Conserved strings in seven Pauli strings on five qubits

Each site has a spin ½ with Pauli matrices X, Y, Z, and a string is a product of these. Find the lowest eigenvalue E₀, and the next, of
  (a) H = −3X₁ − 2Y₃ − 4X₁X₄ − Z₃X₄ − 4X₃Z₅ + Y₂X₃Z₅ + 3Y₃Y₄Y₅
  (b) H = −X₁ + 2Y₃ + 2X₁X₄ + 3Z₃X₄ + 4X₃Z₅ − 3Y₂X₃Z₅ − 4Y₃Y₄Y₅
  (c) H = 2X₁ − 2Y₃ − X₁X₄ + 3Z₃X₄ − X₃Z₅ − Y₂X₃Z₅ + 3Y₃Y₄Y₅
  (d) H = 2X₁ + Y₃ + X₁X₄ + 4Z₃X₄ − 3X₃Z₅ + Y₂X₃Z₅ + 2Y₃Y₄Y₅

Lower bounds are rounded down. Percentages come from the rounded numbers as printed.

(a) A sum Σ aP of mutually anticommuting strings squares to Σ a², so it is at least −√(Σ a²). Splitting the terms into such groups,
  −2Y₃ − Z₃X₄ − 4X₃Z₅ ≥ −√(4 + 1 + 16) = −√21
  −4X₁X₄ + 3Y₃Y₄Y₅ ≥ −√(16 + 9) = −5
  −3X₁ + Y₂X₃Z₅ ≥ −4 (term by term)
and E₀ ≥ −9 − √21 ≥ −13.5826.

The independent strings q₁ = X₁ and q₂ = Y₂ commute with each other and with every term, so each can be set to ±1. Since Y₂X₃Z₅ = q₂·X₃Z₅, X₁ = q₁,
  H = −3q₁ − 2Y₃ − Z₃X₄ + (−4 + q₂)X₃Z₅ − 4X₁X₄ + 3Y₃Y₄Y₅.
Here Y₃, Z₃X₄ and X₃Z₅ anticommute, and X₁X₄ and Y₃Y₄Y₅ anticommute, while the two groups commute. In a sector both groups and their product are traceless, so each gives a square root with either sign.

Each row is a sector. Its lowest level is the constant, if any, minus the length of each vector of coefficients.
q₁ q₂ | constant | coefficients of Y₃, Z₃X₄, X₃Z₅ | coefficients of X₁X₄, Y₃Y₄Y₅ | lowest level
+ + | −3 | (−2, −1, −3) | (−4, 3) | −8 − √14 ≈ −11.742
+ − | −3 | (−2, −1, −5) | (−4, 3) | −8 − √30 ≈ −13.477
− + | 3 | (−2, −1, −3) | (−4, 3) | −2 − √14 ≈ −5.742
− − | 3 | (−2, −1, −5) | (−4, 3) | −2 − √30 ≈ −7.477

Each choice of the q's and of the roots' signs holds two states. So E₀ = −8 − √30 ≈ −13.4772, with two states. The next level is −8 − √14, and the gap is −√14 + √30 ≈ 1.7356. The first bound was 0.78% too low.

(b) Grouping the terms,
  2Y₃ + 3Z₃X₄ + 4X₃Z₅ ≥ −√(4 + 9 + 16) = −√29
  2X₁X₄ − 4Y₃Y₄Y₅ ≥ −√(4 + 16) = −2√5
  −X₁ − 3Y₂X₃Z₅ ≥ −4 (term by term)
and E₀ ≥ −4 − 2√5 − √29 ≥ −13.8574.

As before,
  H = −q₁ + 2Y₃ + 3Z₃X₄ + (4 − 3q₂)X₃Z₅ + 2X₁X₄ − 4Y₃Y₄Y₅.

q₁ q₂ | constant | coefficients of Y₃, Z₃X₄, X₃Z₅ | coefficients of X₁X₄, Y₃Y₄Y₅ | lowest level
+ + | −1 | (2, 3, 1) | (2, −4) | −1 − 2√5 − √14 ≈ −9.214
+ − | −1 | (2, 3, 7) | (2, −4) | −1 − 2√5 − √62 ≈ −13.346
− + | 1 | (2, 3, 1) | (2, −4) | 1 − 2√5 − √14 ≈ −7.214
− − | 1 | (2, 3, 7) | (2, −4) | 1 − 2√5 − √62 ≈ −11.346

Each choice of the q's and of the roots' signs holds two states. So E₀ = −1 − 2√5 − √62 ≈ −13.3461, with two states. The next level is 1 − 2√5 − √62, and the gap is 2. The first bound was 3.8% too low.

(c) Grouping the terms,
  −2Y₃ + 3Z₃X₄ − X₃Z₅ ≥ −√(4 + 9 + 1) = −√14
  −X₁X₄ + 3Y₃Y₄Y₅ ≥ −√(1 + 9) = −√10
  2X₁ − Y₂X₃Z₅ ≥ −3 (term by term)
and E₀ ≥ −3 − √10 − √14 ≥ −9.9040.

As before,
  H = 2q₁ − 2Y₃ + 3Z₃X₄ + (−1 − q₂)X₃Z₅ − X₁X₄ + 3Y₃Y₄Y₅.

q₁ q₂ | constant | coefficients of Y₃, Z₃X₄, X₃Z₅ | coefficients of X₁X₄, Y₃Y₄Y₅ | lowest level
+ + | 2 | (−2, 3, −2) | (−1, 3) | 2 − √10 − √17 ≈ −5.285
+ − | 2 | (−2, 3, 0) | (−1, 3) | 2 − √10 − √13 ≈ −4.768
− + | −2 | (−2, 3, −2) | (−1, 3) | −2 − √10 − √17 ≈ −9.285
− − | −2 | (−2, 3, 0) | (−1, 3) | −2 − √10 − √13 ≈ −8.768

Each choice of the q's and of the roots' signs holds two states. So E₀ = −2 − √10 − √17 ≈ −9.2854, with two states. The next level is −2 − √10 − √13, and the gap is −√13 + √17 ≈ 0.5176. The first bound was 6.7% too low.

(d) Grouping the terms,
  Y₃ + 4Z₃X₄ − 3X₃Z₅ ≥ −√(1 + 16 + 9) = −√26
  X₁X₄ + 2Y₃Y₄Y₅ ≥ −√(1 + 4) = −√5
  2X₁ + Y₂X₃Z₅ ≥ −3 (term by term)
and E₀ ≥ −3 − √5 − √26 ≥ −10.3351.

As before,
  H = 2q₁ + Y₃ + 4Z₃X₄ + (−3 + q₂)X₃Z₅ + X₁X₄ + 2Y₃Y₄Y₅.

q₁ q₂ | constant | coefficients of Y₃, Z₃X₄, X₃Z₅ | coefficients of X₁X₄, Y₃Y₄Y₅ | lowest level
+ + | 2 | (1, 4, −2) | (1, 2) | 2 − √5 − √21 ≈ −4.819
+ − | 2 | (1, 4, −4) | (1, 2) | 2 − √5 − √33 ≈ −5.981
− + | −2 | (1, 4, −2) | (1, 2) | −2 − √5 − √21 ≈ −8.819
− − | −2 | (1, 4, −4) | (1, 2) | −2 − √5 − √33 ≈ −9.981

Each choice of the q's and of the roots' signs holds two states. So E₀ = −2 − √5 − √33 ≈ −9.9806, with two states. The next level is −2 − √5 − √21, and the gap is −√21 + √33 ≈ 1.1620. The first bound was 3.6% too low.